Casimir bounds for spins 1 on a 15-site fragment of the face-centred cubic lattice

All 15 sites have spin s = 1. H = Σ J Sᵢ·Sⱼ over 38 bonds:
J = 4 on 1–2, 1–3, 1–4, 2–5, 3–8, 3–9, 4–8, 4–10, 5–6, 5–7, 6–8, 6–12, 7–8, 7–13, 8–9, 8–10, 8–12, 8–13, 9–11, 10–11, 11–14, 12–15, 13–15, 14–15
J = 1 on 2–3, 2–4, 2–6, 2–7, 2–8, 3–6, 4–7, 8–14, 9–12, 9–14, 10–13, 10–14, 12–14, 13–14
Bound E₀, the lowest of its 1.4×10⁷ energies, by splitting H into solvable pieces.

Bounds are rounded outwards (lower ones down, upper ones up). Gaps, the slack and its shares come from the printed numbers.

If H is a sum of pieces, E₀ is at least the sum of their lowest eigenvalues. S(A) sums the spins on the sites A, so S(A)² = Σ s(s+1) + 2Σ Sᵢ·Sⱼ. Two such spins of sizes a and b, coupled to c (written a ⊗ b → c), have S(A)·S(B) = [c(c+1) − a(a+1) − b(b+1)]/2. Images are under the 8 symmetries generated by (3 4)(6 7)(9 10)(12 13), (1 5)(3 6)(4 7)(9 12)(10 13)(11 15) and (1 11)(2 14)(3 9)(4 10)(5 15)(6 12)(7 13).

Minimizing each bond, E₀ ≥ −24×4×1×(1 + 1) − 14×1×(1 + 1) = −220. That would need S₈·S(2,3,4,6,7,9,10,12,13,14) = −10×2 = −20, below its minimum −11.

A star is a site with some of its neighbours. A linear program shares the couplings among stars:
  S₈·S(2,3,4,6,7,9,10,12,13) ≥ −1×(9 + 1) = −10; likewise S₈·S(3,4,6,7,9,10,12,13,14)
  S₂·S(1,3,4,5) ≥ −1×(4 + 1) = −5; likewise S₂·S(1,5,6,7), S₁₄·S(9,10,11,15) and S₁₄·S(11,12,13,15)
  0.5 S₃·S(1,6,8,9) ≥ −0.5×1×(4 + 1) = −2.5 [8 images]
  2 S₁·S(2,3,4) ≥ −2×1×(3 + 1) = −8; likewise S₅·S(2,6,7), S₁₁·S(9,10,14) and S₁₅·S(12,13,14)
  1.5 S₃·S(1,8,9) ≥ −1.5×1×(3 + 1) = −6 [8 images]
Pairs in several pieces get their full J: 2 + 2×1 = 4 on 1–2; 2 + 1.5 + 0.5 = 4 on 1–3; 2×0.5 = 1 on 3–6; 1.5 + 2×1 + 0.5 = 4 on 3–8; 2×1.5 + 2×0.5 = 4 on 3–9 (and pairs equivalent by symmetry). So E₀ ≥ −2×10 − 4×5 − 8×2.5 − 4×8 − 8×6 = −140. No weights do better: ⟨Sᵢ·Sⱼ⟩ = −1.5 on 1–2; −1.25 on 1–3; −1 on 2–3, 2–8, 3–6; −1.125 on 3–8; −1.625 on 3–9 (and images) obeys all such inequalities at this energy. But it makes S(2,3,6,8)² = 8 + 2×(−4×1 − 2×1.125) = −4.5, below its minimum 0.

Adding triangles and tetrahedra:
  3 S₁·S(2,3,4) ≥ −3×1×(3 + 1) = −12; likewise S₅·S(2,6,7), S₁₁·S(9,10,14) and S₁₅·S(12,13,14)
  0.25 S(2,3,6,8)² ≥ 0; likewise S(2,4,7,8)², S(8,9,12,14)² and S(8,10,13,14)²
  0.25 S₃·S(1,6,9) ≥ −0.25×1×(3 + 1) = −1 [8 images]
  0.25 S₁·S(3,4) ≥ −0.25×1×(2 + 1) = −0.75; likewise S₅·S(6,7), S₁₁·S(9,10) and S₁₅·S(12,13)
  0.25 S(1,2,3)² ≥ 0 [8 images]
  1.75 S(3,8,9)² ≥ 0; likewise S(4,8,10)², S(6,8,12)² and S(7,8,13)²
Pairs in several pieces get their full J: 3 + 2×0.5 = 4 on 1–2; 3 + 0.5 + 2×0.25 = 4 on 1–3; 2×0.5 = 1 on 2–3, 2–8; 0.5 + 2×0.25 = 1 on 3–6; 3.5 + 0.5 = 4 on 3–8; 3.5 + 2×0.25 = 4 on 3–9 (and pairs equivalent by symmetry). Subtract the squares' s(s+1) terms, 31×2 = 62. So E₀ ≥ −4×12 − 8×1 − 4×0.75 − 62 = −121. Bicliques such as S(2,8)·S(3,4,6,7) gain nothing.

S(A)², S(B)² and S(A)·S(B) commute, so mixed pieces are solvable too, bonded or not:
  S₈·S(2,3,4,6,7,9,10,12,13) + 0.11 S(2,3,4,6,7,9,10,12,13)² is least at 1 ⊗ 4 → 3: (−5) + 0.11×20 = −2.8 [2 images]
  1.13 S₈·S(3,4,6,7,9,10,12,13) + 0.18 S(3,4,6,7,9,10,12,13)² is least at 1 ⊗ 3 → 2: 1.13×(−4) + 0.18×12 = −2.36
  −0.2 S(3,9)·S(2,4,10,13) + 0.25 S(3,9)² + 0.015 S(2,4,10,13)² is least at 1 ⊗ 4 → 5: −0.2×4 + 0.25×2 + 0.015×20 = 0 [8 images]
  −0.1 S(3,9)·S(2,7,13) + 0.09 S(3,9)² + 0.01 S(2,7,13)² is least at 1 ⊗ 3 → 4: −0.1×3 + 0.09×2 + 0.01×12 = 0 [8 images]
  4 S₁·S(2,3,4) + 0.655 S(2,3,4)² is least at 1 ⊗ 3 → 2: 4×(−4) + 0.655×12 = −8.14 [4 images]
  −0.28 S₂·S(3,6) + 0.07 S(3,6)² is least at 1 ⊗ 2 → 3: −0.28×2 + 0.07×6 = −0.14 [4 images]
  0.87 S₈·S(3,9) + 0.87 S(3,9)² is least at 1 ⊗ 1 → 0: 0.87×(−2) + 0.87×2 = 0 [4 images]
  −1.31 S₃·S₄ ≥ −1.31×1×1 = −1.31; likewise S₆·S₇, S₉·S₁₀ and S₁₂·S₁₃
  −0.86 S₃·S₁₂ ≥ −0.86×1×1 = −0.86; likewise S₄·S₁₃, S₆·S₉ and S₇·S₁₀
Pairs in several pieces get their full J: 1.31 + 0.22 + 0.03 + 0.02 − 0.1 − 0.2 − 0.28 = 1 on 2–3; 0.22 + 2×0.03 + 0.02 − 0.1 − 0.2 = 0 on 2–9; 1.31 + 0.36 + 2×0.22 − 4×0.2 − 1.31 = 0 on 3–4; 0.36 + 2×0.22 + 0.14 + 2×0.03 = 1 on 3–6; 0.36 + 2×0.22 − 4×0.1 − 2×0.2 = 0 on 3–7, 3–13; 1.13 + 2×1 + 0.87 = 4 on 3–8; 1.74 + 2×0.5 + 0.36 + 2×0.22 + 2×0.18 + 2×0.03 + 2×0.02 = 4 on 3–9; 0.36 + 2×0.22 − 4×0.2 = 0 on 3–10; 0.36 + 2×0.22 + 2×0.03 − 0.86 = 0 on 3–12 (and pairs equivalent by symmetry). Subtract the squares' s(s+1) terms, 24.96×2 = 49.92. So E₀ ≥ −2×2.8 − 2.36 − 4×8.14 − 4×0.14 − 4×1.31 − 4×0.86 − 49.92 = −99.68.

Any state's mean energy bounds E₀ from above. A collinear state with 3, 4, 5, 8, 11, 12, 13 down frustrates 1–2, 2–6, 2–7, 3–8, 4–8, 8–12, 8–13, 9–14, 10–14, 14–15 and gives −18×4 − 10×1 + 4×1 + 6×4 = −54. In a coupled state Sᵢ acts as gᵢS(A) (projection theorem), with g = 1 at first. Joining A to B adds the energy K times the product S(A)·S(B), where K = Σ J gᵢgⱼ over the bonds between them:
  Align S(2,3,4) to 3: g = 1/3, inner bonds 2×1×1 = 2.
  Align S(6,7) to 2: g = 1/2.
  Align S(9,10,14) to 3: g = 1/3, inner bonds 2×1×1 = 2.
  Align S(12,13) to 2: g = 1/2.
  S(12,13) with S₁₅, 2 ⊗ 1 → 1: product (2 − 6 − 2)/2 = −3, K = 2×4×(1/2) = 4, energy −12; g scales by (6 − 3)/2 = 3/2 and −1/2.
  S(9,10,14) with S₁₁, 3 ⊗ 1 → 2: product (6 − 12 − 2)/2 = −4, K = 3×4×(1/3) = 4, energy −16; g scales by (12 − 4)/6 = 4/3 and −1/3.
  S₁ with S(2,3,4), 1 ⊗ 3 → 2: product (6 − 2 − 12)/2 = −4, K = 3×4×(1/3) = 4, energy −16; g scales by (2 − 4)/6 = −1/3 and 4/3.
  S(1,2,3,4) with S(9,10,11,14), 2 ⊗ 2 → 2: product (6 − 6 − 6)/2 = −3, K = 2×4×(4/9)×(4/9) = 128/81, energy −128/27; g scales by 1/2 and 1/2.
  S₅ with S(6,7), 1 ⊗ 2 → 1: product (2 − 2 − 6)/2 = −3, K = 2×4×(1/2) = 4, energy −12; g scales by (2 − 3)/2 = −1/2 and 3/2.
  S(5,6,7) with S(12,13,15), 1 ⊗ 1 → 1: product (2 − 2 − 2)/2 = −1, K = 2×4×(3/4)×(3/4) = 4.5, energy −4.5; g scales by 1/2 and 1/2.
  S(1,2,3,4,9,10,11,14) with S(5,6,7,12,13,15), 2 ⊗ 1 → 3: product (12 − 6 − 2)/2 = 2, K = 2×4×(−1/4)×(2/9) + 8×1×(2/9)×(3/8) = 2/9, energy 4/9; g scales by (6 + 2)/12 = 2/3 and 1/3.
  S(1…7,9…15) with S₈, 3 ⊗ 1 → 2: product (6 − 12 − 2)/2 = −4, K = 2×1×(4/27) + 4×4×(4/27) + 4×4×(1/8) = 14/3, energy −56/3.
So E₀ ≤ 2×2 − 2×12 − 2×16 − 128/27 − 4.5 + 4/9 − 56/3 = −4291/54, with S = 2.

method | certified E₀ | relative gap to −88.505
38 bonds | ≥ −220.000 | 149%
+ 1477 stars | ≥ −140.000 | 58%
+ 32 triangles and tetrahedra | ≥ −121.000 | 37%
+ 100 bicliques | ≥ −121.000 | 37%
39 pieces as above | ≥ −99.680 | 13%
best mixed pieces found on pairs, ≤ 6 connected sites, stars or bicliques (0.4 s) | ≥ −99.294 | 12%
SDP, ⟨O†O⟩ ≥ 0 for O linear in the spins (22 moments, <0.1 s) | ≥ −132.847 | 50%
SDP, O quadratic (825 moments, 1 s) | ≥ −91.880 | 3.8%
collinear | ≤ −54.000 | 39%
coupled | ≤ −79.462 | 10%
matrix-product state (80 multiplets kept, S = 1, 2 s) | ≤ −88.505 | 0

Uncertified ⟨Sᵢ·Sⱼ⟩, averaged over images, in the matrix-product state (coupled state in brackets): −1.117 (−0.722) on 1–2, −1.179 (−1.417) on 1–3, 0.408 (0.583) on 2–3, −0.822 (−0.593) on 2–8, −0.494 (0.167) on 3–6, −0.461 (−0.546) on 3–8, −1.113 (−0.578) on 3–9. The last split's slack, −88.505 + 99.68 = 11.175, divides among its pieces by how far their means in that state (from unrounded correlations) exceed their minima:
piece | mean | minimum | share with images
0.87 S₈·S(3,9) + 0.87 S(3,9)² | 0.74 | 0 | 26%
−0.2 S(3,9)·S(2,4,10,13) + 0.25 S(3,9)² + 0.015 S(2,4,10,13)² | 0.31 | 0 | 22%
4 S₁·S(2,3,4) + 0.655 S(2,3,4)² | −7.77 | −8.14 | 13%
−0.86 S₃·S₁₂ | −0.57 | −0.86 | 10%
−0.1 S(3,9)·S(2,7,13) + 0.09 S(3,9)² + 0.01 S(2,7,13)² | 0.11 | 0 | 8%
−1.31 S₃·S₄ | −1.13 | −1.31 | 6%
S₈·S(2,3,4,6,7,9,10,12,13) + 0.11 S(2,3,4,6,7,9,10,12,13)² | −2.48 | −2.8 | 6%
−0.28 S₂·S(3,6) + 0.07 S(3,6)² | −0.02 | −0.14 | 4%
1.13 S₈·S(3,4,6,7,9,10,12,13) + 0.18 S(3,4,6,7,9,10,12,13)² | −2.02 | −2.36 | 3%
Rounding makes the shares total 98%.